The order of the low levels of BeHe₂⁶⁺ (line with spacings R and 2R, R = 1 bohr)

Two electrons move in the continuum around fixed nuclei: He(1), He(2) and Be lie on a line in that order, with spacings R and 2R, where R = 1. In atomic units Ĥ = h₁ + h₂ + 1/r₁₂, with h = −∇²/2 − 2/r_He(1) − 2/r_He(2) − 4/r_Be. Energies omit the nuclear repulsion, 4/1 + 8/2 + 8/3 ≈ 10.667. The point group is C∞v, of whose rotations about the z axis only multiples of 45° are used to sort the states. Levels are numbered 1¹Σ⁺, 2¹Σ⁺, … in each sector. How much of their order can be proved?

Bounds are rounded outwards (lower ones down, upper ones up). Gaps come from the printed numbers.

The states of h below −1.72 are counted by the eigenvalues above 1 of its Birman–Schwinger kernel. Expanding that in 1950 Sturmians, with a bound on the rest, shows that eigenvalue number 24 is at most 0.982, so there are only 23: 9×σ + 5×π + 2×δ. Gaussian orbitals |i⟩ approximate those, and 5×σ + 3×π more allow for correlation. Bounds on their residuals prove h ≥ Σ eᵢ|i⟩⟨i| − 1.72(1 − P), where P projects on all 34. These are the main ones used below, with their radius about the centre of charge, their mean inverse distance from each kind of centre (which shows where they sit) and their e:

orbital | √⟨r²⟩ | ⟨1/r_He(1)⟩ | ⟨1/r_He(2)⟩ | ⟨1/r_Be⟩ | e
1σ | 1.31 | 0.33 | 0.50 | 4.00 | −9.674
2σ | 1.28 | 1.40 | 1.95 | 0.46 | −6.131
3σ | 1.50 | 1.43 | 1.06 | 0.63 | −4.552
1π | 1.57 | 0.42 | 0.60 | 0.90 | −3.700
4σ | 1.6 | 0.85 | 1.11 | 0.86 | −3.547
5σ | 2.2 | 0.29 | 0.39 | 1.05 | −3.275
2π | 1.8 | 0.67 | 0.76 | 0.60 | −3.140

Without repulsion a configuration has its bare energy, the sum of its e. A state with an electron outside P is only known to lie above −9.674 − 1.72 = −11.394, a ceiling on every bound from these orbitals. Bazley's projection restores part of the repulsion: by Cauchy–Schwarz, 1/r₁₂ is at least the operator that is (Q r₁₂ Q)⁻¹ on a set Q of configurations and 0 elsewhere, so that replacement lowers every level. Here Q holds all 1156 products, and the true Ĥ in the same space gives upper bounds (19 s). Each gap is relative to the level's distance below the one-electron ion at −9.672.

level | leading configuration (uncertified) | its bare energy | lower | upper | gap
1¹Σ⁺ | (1σ)² 98% | −9.674 − 9.674 = −19.348 | −17.232 | −16.989 | 3.3%
1³Σ⁺ | 1σ 2σ over 99% | −9.674 − 6.131 = −15.805 | −15.357 | −15.346 | 0.19%
2¹Σ⁺ | 1σ 2σ 99% | −9.674 − 6.131 = −15.805 | −15.353 | −15.341 | 0.21%
2³Σ⁺ | 1σ 3σ 96% | −9.674 − 4.552 = −14.226 | −13.705 | −13.691 | 0.35%
3¹Σ⁺ | 1σ 3σ 93% | −9.674 − 4.552 = −14.226 | −13.683 | −13.662 | 0.53%
1³Π | 1σ 1π 79% | −9.674 − 3.700 = −13.374 | −12.690 | −12.677 | 0.43%
1¹Π | 1σ 1π 72% | −9.674 − 3.700 = −13.374 | −12.671 | −12.654 | 0.57%
3³Σ⁺ | 1σ 4σ 90% | −9.674 − 3.547 = −13.221 | −12.549 | −12.522 | 0.95%
4¹Σ⁺ | 1σ 4σ 82% | −9.674 − 3.547 = −13.221 | −12.477 | −12.415 | 2.3%
2³Π | 1σ 2π 75% | −9.674 − 3.140 = −12.814 | −12.220 | −12.197 | 0.91%
2¹Π | 1σ 2π 66% | −9.674 − 3.140 = −12.814 | −12.175 | −12.131 | 1.8%
4³Σ⁺ | 1σ 5σ 93% | −9.674 − 3.275 = −12.949 | −12.145 | −12.117 | 1.1%
5¹Σ⁺ | 1σ 5σ 88% | −9.674 − 3.275 = −12.949 | −12.069 | −12.011 | 2.5%

The same calculation puts every other level at −11.874 or above, so exactly 5·1 + 2·2 + 4·3 + 2·6 = 33 states lie lower, counting each level's spin and spatial degeneracy. The proved order is 1¹Σ⁺ < {1³Σ⁺, 2¹Σ⁺} < 2³Σ⁺ < 3¹Σ⁺ < 1³Π < 1¹Π < 3³Σ⁺ < 4¹Σ⁺ < 2³Π < {2¹Π, 4³Σ⁺} < 5¹Σ⁺, with overlapping enclosures in braces. Repulsion puts 2¹Π below 5¹Σ⁺, although 1σ 2π starts 0.135 above 1σ 5σ.

Separate Temple–Lehmann bounds with correlated Gaussians narrow 1¹Σ⁺ to [−17.0055675, −17.0055081], 1³Σ⁺ to [−15.3470346, −15.3469555] and 1³Π to [−12.68214, −12.67955].

Where one configuration makes up at least half of both a triplet and a singlet of the same symmetry, the best of these enclosures test Hund's rule. The means are those of the pure configuration in each spin:

configuration | levels | ⟨r₁₂⟩ | ⟨1/r₁₂⟩ | singlet − triplet | lower level
1σ 2σ | 1³Σ⁺, 2¹Σ⁺ | 2.35, 2.34 | 0.458, 0.464 | [−0.0060445, 0.0060346] | undecided
1σ 3σ | 2³Σ⁺, 3¹Σ⁺ | 2.25, 2.23 | 0.567, 0.627 | [0.008, 0.043] | triplet
1σ 1π | 1³Π, 1¹Π | 1.50, 1.45 | 0.823, 0.931 | [0.00855, 0.02814] | triplet
1σ 4σ | 3³Σ⁺, 4¹Σ⁺ | 1.91, 1.88 | 0.712, 0.846 | [0.045, 0.134] | triplet
1σ 2π | 2³Π, 2¹Π | 2.29, 2.27 | 0.560, 0.611 | [0.022, 0.089] | triplet
1σ 5σ | 4³Σ⁺, 5¹Σ⁺ | 1.40, 1.35 | 0.863, 1.03 | [0.048, 0.134] | triplet